A bound from hypervirial identities for a quartic-plus-octic potential on the line

(a) A particle on the line has H = −d²/dx² + V with V = x⁸/4 + 9x⁴ (ħ²/2m = 1). E₀ is its lowest energy. Bound E₀ from below using only the relations between the moments of an eigenstate.
(b) As in (a), with V = x⁸/2 + 9x⁴.
(c) As in (a), with V = 9x⁸ + 9x⁴.

Bounds are rounded outwards (lower ones down, upper ones up). Gaps and percentages come from the rounded numbers as printed.

(a) The ground state has no node, so work among even states. By symmetry all formulas are written for x > 0.

In an eigenstate the commutator of H with xⁿ⁺¹ d/dx averages to zero. Eliminating ψ′² by the equation of motion leaves E⟨xⁿ⟩ = ⟨xⁿV + xⁿ⁺¹V′/(2n + 2)⟩ − (n(n − 1)/4)⟨xⁿ⁻²⟩. A combination of these reads E⟨w⟩ = ⟨wU⟩, and if its weight w(x) is positive then E ≥ inf U.

Here
  n = 0: E = ⟨5x⁸/4 + 27x⁴⟩
  n = 2: E⟨x²⟩ = ⟨7x¹⁰/12 + 15x⁶ − 1/2⟩
  n = 4: E⟨x⁴⟩ = ⟨9x¹²/20 + 63x⁸/5 − 3x²⟩
The weight w = x⁴ − 5x²/4 + 2/5 = (x² − 5/8)² + 3/320 gives wU = 9x¹²/20 − 35x¹⁰/48 + 131x⁸/10 − 75x⁶/4 + 54x⁴/5 − 3x² + 5/8, and
  (20x⁴ − 25x² + 8)(U − 43/30) = 9x¹² − 175x¹⁰/12 + 262x⁸ − 375x⁶ + 562x⁴/3 − 145x²/6 + 31/30 = (x² − 2/3)²[(x² − 1/10)²[9(x² − 5)² + 15/2] + 5353x⁶/60 + 3569x⁴/900] + 583x⁶/45 + 28099x⁴/3240 ≥ 0
so E₀ ≥ 43/30 > 1.433.

Upper bound. The mean energy of any trial state is at least E₀. The state ψ = e^(−ax²/2) has ⟨xⁿ⁺²⟩/⟨xⁿ⟩ = (n + 1)/(2a), and kinetic energy a/2. So ⟨H⟩ = a/2 + 105/(64a⁴) + 27/(4a²), which has a minimum near a = 3.05, and a = 3 gives E₀ ≤ 3/2 + 35/1728 + 3/4 = 3923/1728 < 2.271.

A more flexible state does better. Take ψ = (1 + 5x²/3)φ with φ = e^(−5x²/2), so that ψ′/φ = −25x³/3 − 5x/3. Averaging over the normalized φ², ⟨xⁿ⁺²⟩/⟨xⁿ⟩ = (n + 1)/10, so ⟨x²⟩ = 1/10, ⟨x⁴⟩ = 3/100, ⟨x⁶⟩ = 3/200, ⟨x⁸⟩ = 21/2000, ⟨x¹⁰⟩ = 189/20000 and ⟨x¹²⟩ = 2079/200000. Then
  norm = ⟨25x⁴/9 + 10x²/3 + 1⟩ = 1/12 + 1/3 + 1 = 17/12
  kinetic = ⟨625x⁶/9 + 250x⁴/9 + 25x²/9⟩ = 25/24 + 5/6 + 5/18 = 155/72
  potential = ⟨25x¹²/36 + 5x¹⁰/6 + 101x⁸/4 + 30x⁶ + 9x⁴⟩ = 231/32000 + 63/8000 + 2121/8000 + 9/20 + 27/100 = 32007/32000
and E₀ ≤ (155/72 + 32007/32000)/(17/12) < 2.226.

So 1.433 ≤ E₀ ≤ 2.226, a gap of 36% of the zero-point energy. Numerically (uncertified) E₀ ≈ 2.2191. On the same scale the lower bound misses it by 35%, and the upper bounds 2.271 and 2.226 by 2.3% and 0.31%.

(b) Here
  n = 0: E = ⟨5x⁸/2 + 27x⁴⟩
  n = 2: E⟨x²⟩ = ⟨7x¹⁰/6 + 15x⁶ − 1/2⟩
  n = 4: E⟨x⁴⟩ = ⟨9x¹²/10 + 63x⁸/5 − 3x²⟩
The weight w = x⁴ − 19x²/16 + 3/8 = (x² − 19/32)² + 23/1024 gives wU = 9x¹²/10 − 133x¹⁰/96 + 1083x⁸/80 − 285x⁶/16 + 81x⁴/8 − 3x² + 19/32, and
  (16x⁴ − 19x² + 6)(U − 4/3) = 72x¹²/5 − 133x¹⁰/6 + 1083x⁸/5 − 285x⁶ + 422x⁴/3 − 68x²/3 + 3/2 = (x² − 2/3)²[(x² − 1/6)²[(3/8)(x² − 18)² + 561x⁴/40] + 46x⁶/3 + 9581x⁴/160] + 28747x⁸/1440 + 3007x⁶/540 ≥ 0
so E₀ ≥ 4/3 > 1.333.

Upper bound. The state ψ = e^(−ax²/2) has ⟨xⁿ⁺²⟩/⟨xⁿ⟩ = (n + 1)/(2a), and kinetic energy a/2. So ⟨H⟩ = a/2 + 105/(32a⁴) + 27/(4a²), which has a minimum near a = 3.10, and a = 3 gives E₀ ≤ 3/2 + 35/864 + 3/4 = 1979/864 < 2.291.

A more flexible state does better. Take ψ = (1 + x²)φ with φ = e^(−9x²/4), so that ψ′/φ = −9x³/2 − 5x/2. Averaging over the normalized φ², ⟨xⁿ⁺²⟩/⟨xⁿ⟩ = (n + 1)/9, so ⟨x²⟩ = 1/9, ⟨x⁴⟩ = 1/27, ⟨x⁶⟩ = 5/243, ⟨x⁸⟩ = 35/2187, ⟨x¹⁰⟩ = 35/2187 and ⟨x¹²⟩ = 385/19683. Then
  norm = ⟨x⁴ + 2x² + 1⟩ = 1/27 + 2/9 + 1 = 34/27
  kinetic = ⟨81x⁶/4 + 45x⁴/2 + 25x²/4⟩ = 5/12 + 5/6 + 25/36 = 35/18
  potential = ⟨x¹²/2 + x¹⁰ + 19x⁸/2 + 18x⁶ + 9x⁴⟩ = 385/39366 + 35/2187 + 665/4374 + 10/27 + 1/3 = 17351/19683
and E₀ ≤ (35/18 + 17351/19683)/(34/27) < 2.245.

So 1.333 ≤ E₀ ≤ 2.245, a gap of 41% of the zero-point energy. Numerically (uncertified) E₀ ≈ 2.2319. On the same scale the lower bound misses it by 40%, and the upper bounds 2.291 and 2.245 by 2.6% and 0.59%.

(c) Here
  n = 0: E = ⟨45x⁸ + 27x⁴⟩
  n = 2: E⟨x²⟩ = ⟨21x¹⁰ + 15x⁶ − 1/2⟩
  n = 4: E⟨x⁴⟩ = ⟨81x¹²/5 + 63x⁸/5 − 3x²⟩
The weight w = x⁴ − 5x²/4 + 2/5 = (x² − 5/8)² + 3/320 gives wU = 81x¹²/5 − 105x¹⁰/4 + 153x⁸/5 − 75x⁶/4 + 54x⁴/5 − 3x² + 5/8, and
  (20x⁴ − 25x² + 8)(U − 4/3) = 324x¹² − 525x¹⁰ + 612x⁸ − 375x⁶ + 568x⁴/3 − 80x²/3 + 11/6 = (3200/33)(x² − 11/80)² + x⁴(x² − 1/2)²[324(x² − 1)² + 447x² + 6] + 21x⁶/4 + 217x⁴/22 ≥ 0
so E₀ ≥ 4/3 > 1.333.

Add
  n = 6: E⟨x⁶⟩ = ⟨99x¹⁴/7 + 81x¹⁰/7 − 15x⁴/2⟩
The weight w = x⁶ + 7x⁴/3 − 10x²/3 + 1 = (x² − 1/2)²(x² + 71/24) + (3/8)(x² − 5/6)² gives wU = 99x¹⁴/7 + 189x¹²/5 − 409x¹⁰/7 + 372x⁸/5 − 50x⁶ + 39x⁴/2 − 7x² + 5/3, and
  (3x⁶ + 7x⁴ − 10x² + 3)(U − 8/5) = 297x¹⁴/7 + 567x¹²/5 − 1227x¹⁰/7 + 1116x⁸/5 − 774x⁶/5 + 473x⁴/10 − 5x² + 1/5 = (x² − 1/2)²[(441/5)(x² − 2/21)² + (4096/85)x⁴(x² − 51/64)² + 297x¹⁰/7 + 5288x⁸/85] + 318x¹²/7 + 183x¹⁰/140 ≥ 0
so E₀ ≥ 8/5 = 1.6.

Upper bound. The state ψ = e^(−ax²/2) has ⟨xⁿ⁺²⟩/⟨xⁿ⟩ = (n + 1)/(2a), and kinetic energy a/2. So ⟨H⟩ = a/2 + 945/(16a⁴) + 27/(4a²), which has a minimum near a = 3.88, and a = 4 gives E₀ ≤ 2 + 945/4096 + 27/64 = 10865/4096 < 2.653.

A more flexible state does better. Take ψ = (1 + 2x²)φ with φ = e^(−3x²), so that ψ′/φ = −12x³ − 2x. Averaging over the normalized φ², ⟨xⁿ⁺²⟩/⟨xⁿ⟩ = (n + 1)/12, so ⟨x²⟩ = 1/12, ⟨x⁴⟩ = 1/48, ⟨x⁶⟩ = 5/576, ⟨x⁸⟩ = 35/6912, ⟨x¹⁰⟩ = 35/9216 and ⟨x¹²⟩ = 385/110592. Then
  norm = ⟨4x⁴ + 4x² + 1⟩ = 1/12 + 1/3 + 1 = 17/12
  kinetic = ⟨144x⁶ + 48x⁴ + 4x²⟩ = 5/4 + 1 + 1/3 = 31/12
  potential = ⟨36x¹² + 36x¹⁰ + 45x⁸ + 36x⁶ + 9x⁴⟩ = 385/3072 + 35/256 + 175/768 + 5/16 + 3/16 = 3041/3072
and E₀ ≤ (31/12 + 3041/3072)/(17/12) = 10977/4352 < 2.523.

So 1.600 ≤ E₀ ≤ 2.523, a gap of 37% of the zero-point energy. Numerically (uncertified) E₀ ≈ 2.4976. On the same scale the lower bounds 1.333 and 1.600 miss it by 47% and 36%, and the upper bounds 2.653 and 2.523 by 6.2% and 1.0%.